A quantum dot of 18 unit cubes in two layers

Layer 1:
· A · · ·
· B C · ·
· D E F ·
G H I J K
· L M N ·

Layer 2:
· · · · ·
· · · · ·
· O · · ·
P Q R · ·
· · · · ·

Layers are stacked along z, with x to the right and y up the page. Bound the lowest eigenvalue λ of the continuum −∇² in the union of A to R, with ψ = 0 on its surface. How much does λ rise when one cube is removed?

Bounds, including those on each rise, are rounded outwards (lower ones down, upper ones up). Gaps and rises come from the printed bounds.

Enlarging the dot lowers λ, so the enclosing 5×5×2 box gives λ ≥ π²(1/25 + 1/25 + 1/4) ≥ 3.256. The ball of the same volume 18, with a radius just under 1.6258, lies lower too (Faber–Krahn), so λ ≥ π²/1.6258² ≥ 3.733. Along a wall-to-wall chord of length ℓ, the kinetic energy is at least π²/ℓ² per unit probability. Summed over the axis-parallel chords through a point, 1/ℓ² is 1/25 + 1/25 + 1/4 = 33/100 in H; 1/25 + 1/16 + 1/4 = 141/400 in I; 1/25 + 1/9 + 1/4 = 361/900 in D; 1/9 + 1/4 + 1/4 = 11/18 in Q; 1/25 + 1/9 + 1 = 259/225 in J and L; 1/16 + 1/9 + 1 = 169/144 in E and M; and no less in A, B, C, F, G, K, N, O, P and R. So λ ≥ 33π²/100 ≥ 3.256.

A plane section, which costs at least its own lowest level (certified separately), can replace two of the chords. Each cube then pays for its section and for the chord normal to it.

normal | sections and their lower bounds | a cheapest cube | λ ≥
x | ABDHLOQ 4.48; CEIMR 8.03; FJN 10.96; GP 12.33; K 19.73 | H: 4.48 + π²/25 | 4.87
y | GHIJKPQR 3.49; DEFO 9.35; LMN 10.96; BC 12.33; A 19.73 | H: 3.49 + π²/25 | 3.88
z | ABCDEFGHIJKLMN 1.80; OPQR 8.10 | D: 1.80 + π²/4 | 4.26

The inscribed 3×3×1 box DEFHIJLMN gives λ ≤ 11π²/9 ≤ 12.07. A better trial state mixes the normalized ground states of four boxes, each extended by zero: u₁ on DEFHIJLMN (3×3×1, level 12.07), u₂ on BCDEHILM (2×4×1, level 12.96), u₃ on GHIPQR (3×1×2, level 13.44) and u₄ on DHOQ (1×2×2, level 14.81). Where they overlap, (∫uᵢuⱼ, ∫∇uᵢ·∇uⱼ) is (0.722, 8.37) for u₁u₂; (0.261, 0.961) for u₁u₃; (0.174, 0.812) for u₁u₄; (0.281, 1.18) for u₂u₃; (0.305, 1.70) for u₂u₄; (0.429, 2.60) for u₃u₄. These are rounded to the safe side, and ψ = 8u₁ + 6u₂ + 10u₃ + 7u₄ has ∫ψ² ≥ 498.96 and ∫|∇ψ|² ≤ 5005.354, so λ ≤ 10.04.

Hersch's method gives each shared face its own number p, and adds p∫ψ² over that face to the energy on one side and −p∫ψ² on the other, which changes nothing in total. Each cube then separates into intervals with these Robin coefficients at their ends (∞ at walls), and λ is at least the lowest cube's level. The table gives each interval's two coefficients and its ground state, with rounded constants and coordinates measured within the cube, and adds up the exact levels, each rounded down.

cube | x ends: ground state | y | z | level ≥
A | (∞, ∞): sin(πx) | (−3.4, ∞): sinh(3.39(1−y)) | (∞, ∞): sin(πz) | 9.86 − 11.51 + 9.86 = 8.21
B | (∞, 0.5): sin(1.84x) | (−2.3, 3.4): sinh(2.29(1−y) + 0.82) | (∞, ∞): sin(πz) | 3.37 − 5.25 + 9.86 = 7.98
C | (−0.5, ∞): sin(1.17(1−x)) | (−1.9, ∞): sinh(1.80(1−y)) | (∞, ∞): sin(πz) | 1.35 − 3.24 + 9.86 = 7.97
D | (∞, 1.1): sin(2.06x) | (−1, 2.3): sinh(0.841(1−y) + 0.38) | (∞, 1.1): sin(2.06z) | 4.24 − 0.71 + 4.24 = 7.77
E | (−1.1, 1.6): sinh(1.04(1−x) + 0.78) | (−1.1, 1.9): sinh(1.02(1−y) + 0.60) | (∞, ∞): sin(πz) | −1.10 − 1.04 + 9.86 = 7.72
F | (−1.6, ∞): sinh(1.43(1−x)) | (−1, ∞): (1−y) | (∞, ∞): sin(πz) | −2.04 + 9.86 = 7.82
G | (∞, −2.3): sinh(2.25x) | (∞, ∞): sin(πy) | (∞, 0.3): sin(1.74z) | −5.06 + 9.86 + 3.03 = 7.83
H | (2.3, 0.3): sin(1.29x + 0.51) | (2.3, 1): cos(1.55y − 0.98) | (∞, 0.7): sin(1.92z) | 1.66 + 2.40 + 3.68 = 7.74
I | (−0.3, 2): sin(0.831(1−x) + 0.39) | (1.7, 1.1): cos(1.49y − 0.85) | (∞, 1.7): sin(2.22z) | 0.68 + 2.21 + 4.94 = 7.83
J | (−2, 3.4): sinh(1.98(1−x) + 0.67) | (1.2, 1): cos(1.36y − 0.72) | (∞, ∞): sin(πz) | −3.93 + 1.84 + 9.86 = 7.77
K | (−3.4, ∞): sinh(3.39(1−x)) | (∞, ∞): sin(πy) | (∞, ∞): sin(πz) | −11.51 + 9.86 + 9.86 = 8.21
L | (∞, 0.3): sin(1.74x) | (∞, −2.3): sinh(2.25y) | (∞, ∞): sin(πz) | 3.03 − 5.06 + 9.86 = 7.83
M | (−0.3, 1.4): sin(0.702(1−x) + 0.46) | (∞, −1.7): sinh(1.55y) | (∞, ∞): sin(πz) | 0.49 − 2.42 + 9.86 = 7.93
N | (−1.4, ∞): sinh(1.14(1−x)) | (∞, −1.2): sinh(0.790y) | (∞, ∞): sin(πz) | −1.31 − 0.63 + 9.86 = 7.92
O | (∞, ∞): sin(πx) | (−1.5, ∞): sinh(1.29(1−y)) | (−1.1, ∞): sinh(0.553(1−z)) | 9.86 − 1.66 − 0.31 = 7.89
P | (∞, −2): sinh(1.92x) | (∞, ∞): sin(πy) | (−0.3, ∞): sin(1.35(1−z)) | −3.67 + 9.86 + 1.82 = 8.01
Q | (2, 0.9): cos(1.48x − 0.93) | (∞, 1.5): sin(2.17y) | (−0.7, ∞): sin(0.921(1−z)) | 2.19 + 4.72 + 0.84 = 7.75
R | (−0.9, ∞): sin(0.542(1−x)) | (∞, ∞): sin(πy) | (−1.7, ∞): sinh(1.55(1−z)) | 0.29 + 9.86 − 2.42 = 7.73

Hence λ ≥ 7.72, set by E, which beats the planes' 4.87. Subdividing tightens this. Each row below uses the optimal p on its grid for the lower bound, and Rayleigh–Ritz with piecewise triquadratic functions for the upper one. Graded parts grow as 1:3:5 from both ends.

parts per side | numbers p | functions | lower | upper | gap/upper | time
1 | 25 | 51 | 7.80 | 8.98 | 13% | 10 ms
2 equal | 316 | 735 | 8.00 | 8.79 | 9.0% | 50 ms
4 equal | 2992 | 7455 | 8.30 | 8.70 | 4.6% | 0.8 s
4 graded | 2992 | 7455 | 8.41 | 8.67 | 3.0% | 0.9 s
6 graded | 10620 | 27071 | 8.51 | 8.66 | 1.7% | 9.0 s

Removing a cube can only raise λ. The same method encloses the new level, here for seven of the cubes, favouring the well-occupied ones, beside the (uncertified) probability that each held before. Rises are measured from [8.51, 8.66].

removed | probability | lower | upper | rise
D | 10% | 9.99 | 10.29 | 15% to 21%
G | 1.7% | 8.85 | 9.12 | 2.1% to 7.2%
H | 32% | 11.81 | 12.07 | 36% to 42%
I | 20% | 10.71 | 11.06 | 23% to 30%
M | 2.3% | 8.87 | 9.14 | 2.4% to 7.5%
Q | 15% | 10.46 | 10.69 | 20% to 26%
R | 4.5% | 9.68 | 9.95 | 11% to 17%